Sharing out the kinetic energy in H₆⁵⁺ as a piece of the triangular lattice

Nuclei 1–6, each of charge 1, are fixed in the xy plane at (0,1), (0,3), (1,0), (1,2), (2,1) and (2,3), with x in units of 0.75 and y in units of 0.75√3. An electron in ℝ³, at distances r₁, …, r₆ from them, has H = −½Δ − 1/r₁ − … − 1/r₆ in atomic units. How well do fragments of fewer than 6 nuclei bound its ground energy E from below?

Bounds are rounded outwards (lower ones down, upper ones up). Gaps, and the percentages of them closed, come from the printed bounds.

The point group C₂v makes the sites within {1,5} and {2,6} equivalent. The distances are
site | to 1 | to 2 | to 3 | to 4 | to 5 | to 6
1 | 0 | 2.60 | 1.5 | 1.5 | 1.5 | 3
2 | 2.60 | 0 | 3.97 | 1.5 | 3 | 1.5
3 | 1.5 | 3.97 | 0 | 2.60 | 1.5 | 3.97
4 | 1.5 | 1.5 | 2.60 | 0 | 1.5 | 1.5

If H is an average of Hamiltonians with charges on fewer sites, E is at least the average of their ground energies, since H's ground state is a trial state for each of these fragments. If each fragment's weight is shared among its images under C₂v, it's enough to match the total charges 2 on {1,5}, 2 on {2,6}, 1 on {3} and 1 on {4}. Single atoms do best with charge 6 each and the weights 1/3, 1/3, 1/6 and 1/6, which gives E ≥ −18. For more sites, a search with linear programs picks weights, and charges in steps of 0.5. Beyond pairs it skips some sets of sites, favouring the most spread out. Pairs are certified in spheroidal coordinates, larger fragments by Birman–Schwinger.

With nearest-neighbour pairs:
−½Δ − 3/r₁ − 3/r₃ (sites 1.5 apart) ≥ −6.806, weight 1/3
−½Δ − 3/r₁ − 3/r₄ (sites 1.5 apart) ≥ −6.806, weight 1/3
−½Δ − 3/r₂ − 3/r₆ (sites 1.5 apart) ≥ −6.806, weight 1/3
The charges add up: (1/3)(3) + (1/3)(3) = 2 on {1,5}; (1/3)(6) = 2 on {2,6}; (1/3)(3) = 1 on {3}; (1/3)(3) = 1 on {4}. So E ≥ −(1/3)(6.806) − (1/3)(6.806) − (1/3)(6.806) ≥ −6.806.

With all pairs:
−½Δ − 3/r₁ − 3/r₆ (sites 3 apart) ≥ −5.511, weight 2/3
−½Δ − 3/r₃ − 3/r₄ (sites 2.60 apart) ≥ −5.682, weight 1/3
The charges add up: (2/3)(3) = 2 on {1,5}; (2/3)(3) = 2 on {2,6}; (1/3)(3) = 1 on {3}; (1/3)(3) = 1 on {4}. So E ≥ −(2/3)(5.511) − (1/3)(5.682) ≥ −5.568.

With triples:
−½Δ − 2/r₁ − 2.5/r₂ − 2/r₅ (sites 2.60, 1.5, 3 apart) ≥ −4.655, weight 129/313
−½Δ − 2.5/r₁ − 2.5/r₄ − 2.5/r₅ (sites 1.5, 1.5, 1.5 apart) ≥ −7.155, weight 9/313
−½Δ − 2.5/r₁ − 2/r₄ − 2.5/r₆ (sites 1.5, 3, 1.5 apart) ≥ −5.693, weight 26/313
−½Δ − 1.5/r₂ − 2/r₃ − 1.5/r₄ (sites 3.97, 1.5, 2.60 apart) ≥ −3.056, weight 119/313
−½Δ − 2/r₂ − 2.5/r₃ − 2/r₄ ≥ −4.506, weight 30/313
The charges add up: (129/313)(4) + (9/313)(5) + (26/313)(2.5) = 2 on {1,5}; (129/313)(2.5) + (26/313)(2.5) + (119/313)(1.5) + (30/313)(2) = 2 on {2,6}; (119/313)(2) + (30/313)(2.5) = 1 on {3}; (9/313)(2.5) + (26/313)(2) + (119/313)(1.5) + (30/313)(2) = 1 on {4}. So E ≥ −(129/313)(4.655) − (9/313)(7.155) − (26/313)(5.693) − (119/313)(3.056) − (30/313)(4.506) ≥ −4.191.

With quadruples:
−½Δ − 1.5/r₁ − 1.5/r₂ − 1.5/r₅ − 1.5/r₆ (sites 2.60, 1.5, 3, 3, 1.5, 2.60 apart) ≥ −3.581, weight 1/3
−½Δ − 1.5/r₁ − 1.5/r₃ − 1.5/r₄ − 1.5/r₆ (sites 1.5, 1.5, 3, 2.60, 3.97, 1.5 apart) ≥ −3.894, weight 2/3
The charges add up: (1/3)(3) + (2/3)(1.5) = 2 on {1,5}; (1/3)(3) + (2/3)(1.5) = 2 on {2,6}; (2/3)(1.5) = 1 on {3}; (2/3)(1.5) = 1 on {4}. So E ≥ −(1/3)(3.581) − (2/3)(3.894) ≥ −3.790.

All 6 nuclei together, with 12 Sturmian shells each, give −3.5640 ≤ E ≤ −3.5589 in 2.4 s. Gaps are measured from −3.5589.
fragments | site sets tried | lower | gap/(−E) | previous gap closed | added time
atoms | 4 | −18 | 406% | – | –
nearest-neighbour pairs | 5 | −6.806 | 91% | 78% | 0.1 s
all pairs | 9 | −5.568 | 56% | 38% | 0.3 s
triples | 11 | −4.191 | 18% | 69% | 12 s
quadruples | 7 | −3.790 | 6.5% | 63% | 19 s

By weight, the chosen pairs are 2.87 apart, against 2.25 over all 15 pairs. Searching again without one pair and its equivalents takes −5.568 to −5.859 for {3,4} and −5.682 for {1,6}. The pair bound lets each fragment choose its own state, with these uncertified moments:
state | ⟨−½Δ⟩ | ⟨1/r⟩ at 1,5 | ⟨1/r⟩ at 2,6 | ⟨1/r⟩ at 3 | ⟨1/r⟩ at 4
{1,6}, charges 3, 3 | 4.44 | 1.66 | 1.66 | – | –
{3,4}, charges 3, 3 | 4.36 | – | – | 1.67 | 1.67
all 6 | 0.89 | 0.864 | 0.548 | 0.539 | 1.09
On average they pay 4.41 of kinetic energy for 9.98 of attraction, where the real state pays 0.89 for 4.4.

The nuclei repel by at least 7.658, so the −6.806 from nearest-neighbour pairs, unlike the atoms' bound, puts this geometry above −0.5, the energy of hydrogen and 5 distant bare nuclei.